A lower bound worked in full for SiNO⁻ with O–N–Si at 120°, (4e, 3o)

The model geometry is linear, with these bond lengths in Å: N–O 1.22; Si–N 1.61. From there the angle O–N–Si is set to 120°. H is the Coulomb Hamiltonian of 4 electrons in the 3 natural orbitals of a ¹A′ CASSCF/cc-pVDZ solution, with 13 inner orbitals (12 a′, 1 a″) kept full.

Orbitals (Cs labels; main atomic weights):
1 (a″): π(N–O, Si–N); N 2p 49%, Si 3p 38%
2 (a″): nonbonding π; O 2p 61%, Si 3p 36%
3 (a″): π*(N–O, Si–N); N 2p 45%, O 2p 26%

With E_pq = Σ_σ a†_pσ a_qσ, and leaving out the constant energy of the nuclei and inner orbitals, H = Σ h_pq E_pq + ½ Σ (pq|rs)(E_pq E_rs − δ_qr E_ps). The integrals below, rounded to whole millihartrees (mEh), define this finite model, whose lower bounds say nothing about the continuum. Those not related to them by permutation symmetry are zero.
h₁₁ = −1237, h₂₂ = −1135, h₃₃ = −935, h₁₂ = 271, h₁₃ = 118, h₂₃ = 195
(11|11) = 403, (22|22) = 440, (33|33) = 430, (11|22) = 332, (11|33) = 388, (22|33) = 399
(12|12) = 78, (13|13) = 94, (23|23) = 132
(11|12) = −37, (11|13) = −83, (11|23) = −18, (12|13) = 15, (12|22) = −94, (12|23) = 86, (12|33) = −77, (13|22) = 17, (13|23) = −26, (13|33) = −52, (22|23) = −134, (23|33) = −85

Enclose its lowest singlet energy E by a trial state and a certificate short enough to check.

Energy bounds are rounded outwards (lower ones down, upper ones up), and floors on eigenvalues are rounded down. Gaps come from the printed energies.

The determinant Φ with occupations |220⟩ has E₀ = 2h₁₁ + 2h₂₂ + (11|11) + (22|22) + 4(11|22) − 2(12|12) = −2729. These orthogonal functions have its spin:
E₃₂²Φ/2, with coupling to Φ (23|23) = 132, lies −2h₂₂ + 2h₃₃ − (22|22) + (33|33) − 4(11|22) + 4(11|33) + 2(12|12) − 2(13|13) = 582 above it
E₃₁²Φ/2, with coupling to Φ (13|13) = 94, lies −2h₁₁ + 2h₃₃ − (11|11) + (33|33) − 4(11|22) + 4(22|33) + 2(12|12) − 2(23|23) = 791 above it
On Φ and these, H − E₀ has the lower triangle [0; 132, 582; 94, 78, 791]. The coefficients 1, −0.2, −0.09 give E ≤ −2729 − 37.2249/1.0481 ≤ −2764.51. Full CI, which is numerically exact, gives E ≤ −2764.543, so the correlation energy E₀ − E is 35.543 mEh.

On 4 electrons, H is a sum over pairs of K = (h + h′)/3 + v, where h and h′ act on the pair's two electrons and v is their repulsion. A singlet has on average 3 singlet and 3 triplet pairs. Each costs at least K's lowest eigenvalue for its spin (the D condition). The normalized pair 11 has 2×(−1237)/3 + 403 = −421.7, and 12 has (−1237 − 1135)/3 + 332 ± 78. Here are K's blocks, as rounded lower triangles, each with a floor on its eigenvalues that was proved by exact elimination.
Singlet 11, 12, 13, 22, 23, 33: [−421.7; 75.4, −380.7; −61.8, 62.0, −242.0; 78.0, −5.2, 121.6, −316.7; 21.2, 142.3, −12.7, −97.6, −159.0; 94.0, −36.8, −17.9, 132.0, −28.3, −193.3] ≥ −557.6
Triplet 12, 13, 23: [−536.7; 32.0, −430.0; 29.7, 39.3, −423.0] ≥ −548.6
So E ≥ −3×557.6 − 3×548.6 = −3318.6, a gap of 1559% of the correlation energy.

Holes give the Q condition. The full shell has the Fock elements F₁₁ = −1237 + 403 + 2×332 − 78 + 2×388 − 94 = 434, F₂₂ = −1135 + 440 + 2×332 − 78 + 2×399 − 132 = 557, F₃₃ = −935 + 430 + 2×388 − 94 + 2×399 − 132 = 843, F₁₂ = 12, F₁₃ = −69 and F₂₃ = −75, and the energy tr(h + F) = −1473. Its 2 holes have −F for h and the same repulsion, and form one singlet pair.
Singlet 11, 12, 13, 22, 23, 33: [−465.00; −69.30, −581.00; −19.80, 72.00, −795.00; 78.00, −149.91, 121.62, −674.00; 21.21, 172.00, −115.00, −83.44, −869.00; 94.00, −36.77, 24.04, 132.00, −14.14, −1256.00] ≥ −1291.55
So E ≥ −1473 − 1291.55 = −2764.55, which is exact but for rounding, since any state of one pair is allowed.